The vertical doublet–quartet gap of MgC⁺, by partitioning

MgC⁺ has a bond of 2.00 Å, with z pointing from Mg to C. Ĥ is the Coulomb Hamiltonian of 5 electrons (12 more are frozen) in 8 orbitals: 5σ² 6σ¹ 2π² of Hartree–Fock (ROHF) in cc-pVTZ, and the 4 virtual combinations closest to the ANO-RCC-MB space. Its rounded integrals define a finite-basis problem, not the continuum one. Energies are in mEh, with totals counted from E(ROHF) = −237.086 Eh. The spin-averaged Fock levels are 5σ −864 (75% on C), 6σ −343 (88% on C), 2π −285 (92% on C), 7σ −227 (91% on Mg), 3π −98 (92% on Mg) and 8σ 81 (72% on Mg). Percentages are uncertified weights of orbitals on atoms and, below, of vectors in excitations i → a of the ROHF determinant (only the largest are listed). The active orbitals are then relaxed to minimize the mean energy of the two states below (CASSCF), and keep their names.

Bound G = E(quartet) − E(doublet) between the lowest states of each spin in these orbitals (labels in C₂v), from growing sets of perturbatively selected configurations. Bounds are rounded outwards. Widths are taken from the printed bounds; other table entries, intermediate steps and diagnostics use unrounded values.

As an exception, the bounds on G come from the printed bounds on the two energies. The Ritz bound U is rounded up.

Each set starts from the heaviest configuration in its spin's lowest state, as found by an untimed diagonalization. The kept configurations give a Ritz bound U, with residual r. Replacing Ĥ's block among the others by anything smaller gives a lower bound, as a small Schur complement. Two choices are a flat floor q, and a scaled diagonal U + κ(D − U), with D each configuration's mean energy. The best q and κ are found from that whole block, and proved by Cholesky factorizations. For small r, the scaled bound is usually about U − e₂/κ, where e₂ = Σr²/(D − U) is the second-order correction.

The doublet (252 ²B₁ states) starts from 2π → 6σ. Its largest second-order terms are 31.1 (2π → 7σ), 14.3 (5σ → 3π) and 12.5 (6σ → 2π). With a residual norm of 308.25 and q = 93, the flat bound is 86.94 − √(6.06² + 308.25²) ≈ −221.4.
kept | ms | U | ‖r‖ | q | flat bound | e₂ | κ | scaled bound | state that limits κ
1 | 33 | 80.9 | 308 | 93 | −221.4 | 130 | 0.06 | −199.4 | 83% 6σ → 2π
4 | 26 | 48.1 | 298 | 364 | −137.4 | 84.1 | 0.42 | −105.0 | 30% 6σ 2π → 7σ²
12 | 29 | 14.2 | 228 | 371 | −103.0 | 40.7 | 0.49 | −64.6 | 29% 5σ → 2π
27 | 30 | −12.3 | 149 | 375 | −70.9 | 16.2 | 0.52 | −44.5 | 31% 5σ → 2π
59 | 32 | −25.8 | 81.7 | 531 | −39.9 | 3.52 | 0.62 | −32.1 | 30% 5σ 6σ → 2π 7σ
113 | 47 | −28.6 | 44.8 | 550 | −32.5 | 0.963 | 0.70 | −30.1 | 55% 6σ → 3π
With 59 kept, the scaled bound is 2.4 under the uncertified −29.679, and the flat one 10. Plain U − e₂ is no bound: with 12 kept it gives −26.5, above that −29.679.

The quartet (144 ⁴A₂ states) starts from ROHF's occupations. Its largest second-order terms are 8.26 (5σ 2π → 6σ 3π), 8.17 (5σ 2π → 3π 8σ) and 7.96 (6σ 2π → 7σ 3π). With a residual norm of 243.52 and q = 148, the flat bound is 76.36 − √(71.64² + 243.52²) ≈ −177.5.
kept | ms | U | ‖r‖ | q | flat bound | e₂ | κ | scaled bound | state that limits κ
1 | 14 | 4.8 | 244 | 148 | −177.5 | 54.6 | 0.29 | −125.4 | 36% 6σ → 7σ
5 | 15 | 1.0 | 234 | 202 | −158.1 | 48.8 | 0.42 | −96.8 | 45% 6σ → 7σ
8 | 12 | −9.8 | 216 | 236 | −139.5 | 37.5 | 0.50 | −78.8 | 47% 5σ → 6σ
19 | 13 | −26.4 | 159 | 242 | −106.4 | 18.5 | 0.56 | −59.4 | 57% 5σ → 6σ
39 | 14 | −42.9 | 75.1 | 400 | −58.4 | 3.80 | 0.65 | −49.5 | 34% 2π → 3π
65 | 20 | −46.11 | 39.4 | 1176 | −47.45 | 0.705 | 0.75 | −47.10 | 33% 5σ² 2π → 7σ 3π 8σ
With 39 kept, the scaled bound is 2.7 under the uncertified −46.807, and the flat one 12. Plain U − e₂ is no bound: with 19 kept it gives −44.9, above that −46.807. Ignoring the signs outside the kept 39, as Gershgorin's discs do, would cut κ from 0.65 to 0.28.

Factorizations show that no other symmetry of either spin in this space falls below its bound. Row by row, with the better lower bound, G lies in [−206.3, 204.2], [−144.9, 106.0], [−93.0, 54.8], [−47.1, 18.1], [−23.7, −10.8] and [−18.50, −16.01]. The last is [−0.504, −0.435] eV, with a width of 15% of the uncertified |G| = 17.13 mEh. In this space the quartet is lower, as row 5 is the first to show.

Varying Mg–C, with new orbitals and about 45% kept:
Mg–C | doublet | energy | quartet | energy | G
1.70 Å | ²B₁, 79% 2π → 6σ | [36.5, 37.7] | ⁴A₂, 95% ROHF's occupations | [−11.83, −11.12] | [−49.53, −47.62]
2.00 Å | ²B₁, 82% 2π → 6σ | [−30.1, −28.6] | ⁴A₂, 94% ROHF's occupations | [−47.10, −46.11] | [−18.50, −16.01]
2.30 Å | ²B₁, 84% 2π → 6σ | [−43.1, −41.7] | ⁴A₂, 93% ROHF's occupations | [−36.5, −35.0] | [5.2, 8.1]

So G rises at each step from 1.70 Å to 2.30 Å, and it has opposite signs at 2.00 Å and 2.30 Å.